Casimir inequalities for the spin-1 Heisenberg chain of linked tetrahedra

Each cell n ∈ ℤ has spins aₙ, bₙ, cₙ and dₙ of length 1 (ħ = 1), and

H = Σₙ [aₙ·bₙ + aₙ·cₙ + aₙ·dₙ + bₙ·cₙ + bₙ·dₙ + cₙ·dₙ + dₙ·aₙ₊₁].

Bound the ground-state energy per cell, e, in exact rationals by adding angular momenta.

Bounds are rounded outwards (lower ones down, upper ones up). The gap and percentages come from the printed bounds, and the one after “at most” is rounded up.

Averaged over n, let x = ⟨aₙ·bₙ + aₙ·cₙ + bₙ·dₙ + cₙ·dₙ⟩/4, y = ⟨aₙ·dₙ⟩, z = ⟨bₙ·cₙ⟩ and u = ⟨dₙ·aₙ₊₁⟩, so that e = 4x + y + z + u. A block here is two groups of spins, with one coupling inside each and one between them. The pairs in a group of total length A add up to [A(A + 1) − Σs(s + 1)]/2, and groups of lengths A ≥ B have a scalar product in [−B(A + 1), AB]. A block's lowest level, averaged over its images under the lattice's symmetries, is a linear inequality on the means, and a linear program combines these.

Single bonds give x ≥ −2, y ≥ −2, z ≥ −2 and u ≥ −2, so e ≥ −8 − 2 − 2 − 2 = −14.

Blocks of three spins:
- (a₁ + b₁ + d₁)² ≥ 0 puts its three pairs' sum at or above (0 − 3×2)/2, so 2x + y ≥ −3 (the last optimum had −6).
- (a₁ + b₁ + c₁)² ≥ 0 puts its three pairs' sum at or above (0 − 3×2)/2, so 2x + z ≥ −3 (was −6).
Then e = (2x + y) + (2x + z) + u ≥ −3 − 3 − 2 = −8. An optimal point is x = −1, y = −1, z = −1, u = −2.

Blocks of four spins:
- (a₁ + b₁ + c₁ + d₁)² ≥ 0 puts its six pairs' sum at or above (0 − 4×2)/2, so 4x + y + z ≥ −4 (was −6).
Then e = (4x + y + z) + u ≥ −4 − 2 = −6. An optimal point is x = −1, y = 0, z = 0, u = −2. Such blocks of five or six gain nothing in x, y, z and u alone.

Bring in the uncoupled p = ⟨bₙ·aₙ₊₁ + cₙ·aₙ₊₁ + dₙ·bₙ₊₁ + dₙ·cₙ₊₁⟩/4 and q = ⟨aₙ·aₙ₊₁ + dₙ·dₙ₊₁⟩/2, which must cancel in the end:
- With a₁ + b₁ + c₁ + a₂ of length 0, 1, 2, 3 or 4, 2 d₁·(a₁ + b₁ + c₁ + a₂) + a₁·b₁ + a₁·c₁ + a₁·a₂ + b₁·c₁ + b₁·a₂ + c₁·a₂ is at least −4, −7, −7, −6 or −4, so 6x + 2y + z + 2u + 2p + q ≥ −7.
- With a₁ + b₁ + c₁ of length 0, 1, 2 or 3, −a₂·(a₁ + b₁ + c₁) + a₁·b₁ + a₁·c₁ + b₁·c₁ is at least 0 − 3 = −3, −1 − 2 = −3, −2 + 0 = −2 or −3 + 3 = 0, so 2x + z − 2p − q ≥ −3.
Then e = (1/2)(6x + 2y + z + 2u + 2p + q) + (1/2)(2x + z − 2p − q) ≥ −7/2 − 3/2 = −5. An optimal point is x = 0, y = −1, z = −2, u = −2, p = 0, q = 1.

All two-group blocks of up to six among seven consecutive spins (ordered a₁, b₁, c₁, d₁, a₂, …), with 11 unknowns, stay at −5. The uncoupled p and q were picked with hindsight, by trying subsets of the means in this program's certificate.

From above, take products of blocks in which two groups at full length are coupled to their least total spin. The projection theorem gives the moments, and a bond between blocks has their product. Periods of 1 and 2 cells were searched.
- Single spins, repeated every cell: point a₁, c₁ up and b₁, d₁ down. Then x = (−2×1 + 2×1)/4 = 0, y = −1, z = −1 and u = −1, so e ≤ −3.
- Pairs, repeated every cell: couple b₁ with c₁ to a singlet, so that ⟨b₁·c₁⟩ = −2; point a₁ up and d₁ down. Then x = 0, y = −1, z = −2 and u = −1, so e ≤ −4.
- Up to four spins, repeated every cell: couple c₁ + a₂ (spin 2) with d₁ + b₂ (spin 2) to a singlet, so that, for example, ⟨c₁·d₁⟩ = −3/2. Then x = (−2×3/2 + 2×0)/4 = −3/4, y = 0, z = 0 and u = −3/2, so e ≤ −9/2 = −4.5.

Numerically, locally translation-invariant density matrices on 7 spins certify e ≥ −5.00001 (0.9 s for the best cluster tried), and a matrix-product state of bond dimension 32 certifies e ≤ −4.802 (1 s). The gap between the rational bounds −5 and −9/2 is 0.500, about 10% of |e| ≈ 4.802. By the numerical bounds, the rational lower bound's own error is at most 40% of that gap.

The matrix-product state has x = 0.000, y = −1.401, z = −2.000, u = −1.401, p = 0.000 and q = 0.750 (uncertified). Its excess over −5, which includes its own error, is the sum of each inequality's slack times its multiplier:

inequality | slack | multiplier | product
6x + 2y + z + 2u + 2p + q ≥ −7 | 0.146 | 1/2 | 0.073
2x + z − 2p − q ≥ −3 | 0.250 | 1/2 | 0.125

These products, from the rounded means, add up to 0.198.